Ising chain, with J₁, J₃, K, L and h

An infinite chain has spins σ = ±1. The energy is the sum over i of w = J₁σᵢ₋₁σᵢ + J₃σᵢ₋₃σᵢ + Kσᵢ₋₃σᵢ₋₂σᵢ₋₁σᵢ + Lσᵢ₋₄σᵢ₋₃σᵢ₋₁σᵢ − hσᵢ. Bound the least energy per site, E₀, over all sequences, for (J₁, J₃, K, L, h) = (−6, 5, −2, 5, 4) and (3, 1, 1, 2, 3).

A sequence is a walk v → v′ on 16 states, the last four symbols, and w(x) is the cost of appending x. For any function u, u(v′) − u(v) telescopes, so E₀ ≥ min [w + u(v′) − u(v)] over all steps. Any cycle's mean cost is an upper bound, and the best u reaches the minimum mean cycle.

For (−6, 5, −2, 5, 4), no step is cheaper than appending + to +−−+, so E₀ ≥ −6 − 5 − 2 − 5 − 4 = −22. Howard's policy iteration chooses one step p from each state, at first the cheapest. It keeps the best cycle, reroutes the states that miss it, and solves u(v) = w − (cycle mean) + u(v′) along p. The next round takes the steps of least w + u(v′). The table gives each round's p, after rerouting, and its u.

v | w(+) | w(−) | p₁ | u₁ | p₂ | u₂ | p₃ | u₃ | p₄ | u₄
++++ | −2 | 2 | + | 0 | − | 12 | − | 12 | − | 0
+++− | 4 | −4 | − | −36 | − | 3 | − | 3 | − | −28/3
++−+ | 2 | −2 | − | −30 | − | 16 | − | 16 | + | −6
++−− | 0 | 0 | + | −34 | + | 0 | + | 0 | + | −38/3
+−++ | −18 | 18 | + | −26 | + | 11 | + | −4 | + | −46/3
+−+− | 0 | 0 | + | −30 | − | 11 | − | 11 | + | −26/3
+−−+ | −22 | 22 | + | −36 | + | −7 | + | −7 | + | −20
+−−− | 4 | −4 | − | −32 | − | 7 | − | 7 | − | −16/3
−+++ | −12 | 12 | + | −10 | − | 22 | + | 7 | + | −14/3
−++− | 14 | −14 | − | −46 | − | −7 | − | −7 | − | −58/3
−+−+ | −8 | 8 | + | −32 | + | 10 | + | −5 | + | −16
−+−− | 10 | −10 | − | −40 | − | 4 | − | 4 | − | −8
−−++ | −8 | 8 | + | −16 | − | 8 | − | 8 | + | −16/3
−−+− | −10 | 10 | + | −40 | + | 7 | + | −8 | + | −56/3
−−−+ | −12 | 12 | + | −26 | + | 3 | + | 3 | + | −10
−−−− | −6 | 6 | + | −30 | + | 4 | + | 4 | + | −26/3

Gaps are relative to the full range of the energy per site, from the minimum to the maximum mean cycle, 64/3.
Round 1: repeating (+) gives E₀ ≤ −2. The worst step, ++++ → +++−, gives E₀ ≥ 2 − 36 = −34, a gap of 150%.
Round 2: repeating (++−−) gives E₀ ≤ −7. The worst step, −+++ → ++++, gives E₀ ≥ −12 + 12 − 22 = −22, a gap of 70%.
Round 3: repeating (++−−) gives E₀ ≤ −7. The worst step, ++−+ → +−++, gives E₀ ≥ 2 − 4 − 16 = −18, a gap of 52%.
Round 4: repeating (−−++++) gives E₀ ≤ −22/3. Take u = u₄. Then no excess Δ = w + u(v′) − u(v) + 22/3 is negative:

v | u | Δ(+) | Δ(−)
++++ | 0 | 16/3 | 0
+++− | −28/3 | 44/3 | 0
++−+ | −6 | 0 | 8/3
++−− | −38/3 | 0 | 44/3
+−++ | −46/3 | 0 | 64/3
+−+− | −26/3 | 0 | 8
+−−+ | −20 | 0 | 92/3
+−−− | −16/3 | 20/3 | 0
−+++ | −14/3 | 0 | 44/3
−++− | −58/3 | 104/3 | 0
−+−+ | −16 | 0 | 68/3
−+−− | −8 | 16/3 | 0
−−++ | −16/3 | 0 | 4/3
−−+− | −56/3 | 0 | 28
−−−+ | −10 | 0 | 32/3
−−−− | −26/3 | 0 | 40/3

Δ vanishes along ++−− → +−−+ → −−++ → −+++ → ++++ → +++− → ++−−, which repeats (++++−−), so E₀ = (J₁ − J₃ + K − L − h)/3 = −22/3. No other cycle ties. A cheapest fault, …(++++−−) ++−− (++++−−)…, pays 4/3 on −−++ → −++−. Now vary K alone. As E₀ is concave, certificates at the crossings and limits (not shown) prove the whole table.

a ground state | E₀ | range
(++−−) | K − 5 | K ≤ −5/2
(++++−−) | (K − 20)/3 | −5/2 ≤ K ≤ 8/7
(++++−) | (−28 − 3K)/5 | 8/7 ≤ K ≤ 9
(+++−) | −2 − K | K ≥ 9

For (3, 1, 1, 2, 3), no step is cheaper than appending + to −−−−, so E₀ ≥ −3 − 1 − 1 − 2 − 3 = −10.

v | w(+) | w(−) | p₁ | u₁ | p₂ | u₂
++++ | 4 | −4 | − | 0 | − | 0
+++− | −8 | 8 | + | 4/7 | + | 4/7
++−+ | 2 | −2 | − | 36/7 | − | 36/7
++−− | −6 | 6 | + | 40/7 | + | 18/7
+−++ | −4 | 4 | + | 20/7 | + | 20/7
+−+− | −4 | 4 | + | 26/7 | + | 26/7
+−−+ | −2 | 2 | + | 58/7 | − | 36/7
+−−− | −6 | 6 | + | −10/7 | + | −10/7
−+++ | 0 | 0 | + | 24/7 | + | 24/7
−++− | −4 | 4 | + | 32/7 | + | 32/7
−+−+ | −2 | 2 | + | 30/7 | + | 30/7
−+−− | −2 | 2 | + | 68/7 | − | 4
−−++ | 0 | 0 | + | 48/7 | + | 48/7
−−+− | −8 | 8 | + | −2/7 | + | −2/7
−−−+ | 2 | −2 | − | 8/7 | − | 8/7
−−−− | −10 | 10 | + | −38/7 | + | −38/7

Gaps are relative to the full range, 94/7.
Round 1: repeating (−+−++++) gives E₀ ≤ −24/7. The worst step, −+−− → +−−−, gives E₀ ≥ 2 − 10/7 − 68/7 = −64/7, a gap of 43%.
Round 2: repeating (−+−++++) gives E₀ ≤ −24/7. Take u = u₂. Then no excess Δ = w + u(v′) − u(v) + 24/7 is negative:

v | u | Δ(+) | Δ(−)
++++ | 0 | 52/7 | 0
+++− | 4/7 | 0 | 94/7
++−+ | 36/7 | 22/7 | 0
++−− | 18/7 | 0 | 38/7
+−++ | 20/7 | 0 | 64/7
+−+− | 26/7 | 0 | 54/7
+−−+ | 36/7 | 22/7 | 0
+−−− | −10/7 | 0 | 38/7
−+++ | 24/7 | 0 | 4/7
−++− | 32/7 | 0 | 38/7
−+−+ | 30/7 | 0 | 34/7
−+−− | 4 | 18/7 | 0
−−++ | 48/7 | 0 | 8/7
−−+− | −2/7 | 0 | 110/7
−−−+ | 8/7 | 78/7 | 0
−−−− | −38/7 | 0 | 94/7

Δ vanishes along +−+− → −+−+ → +−++ → −+++ → ++++ → +++− → ++−+ → +−+−, which repeats (++++−+−), so E₀ = (−J₁ − J₃ − K − 5L − 3h)/7 = −24/7. No other cycle ties. A cheapest fault, …(++++−+−) +++−+− (++++−+−)…, pays 4/7 on −+++ → +++−. Now vary h ≥ 0 alone.

a ground state | E₀ | range
(+++−+−−−+−) | −13/5 | 0 ≤ h ≤ 4/5
(+++−+−) | (−7 − h)/3 | 4/5 ≤ h ≤ 2
(++++−+−) | (−15 − 3h)/7 | 2 ≤ h ≤ 20/3
(++++−) | (−5 − 3h)/5 | 20/3 ≤ h ≤ 20
(+) | 7 − h | h ≥ 20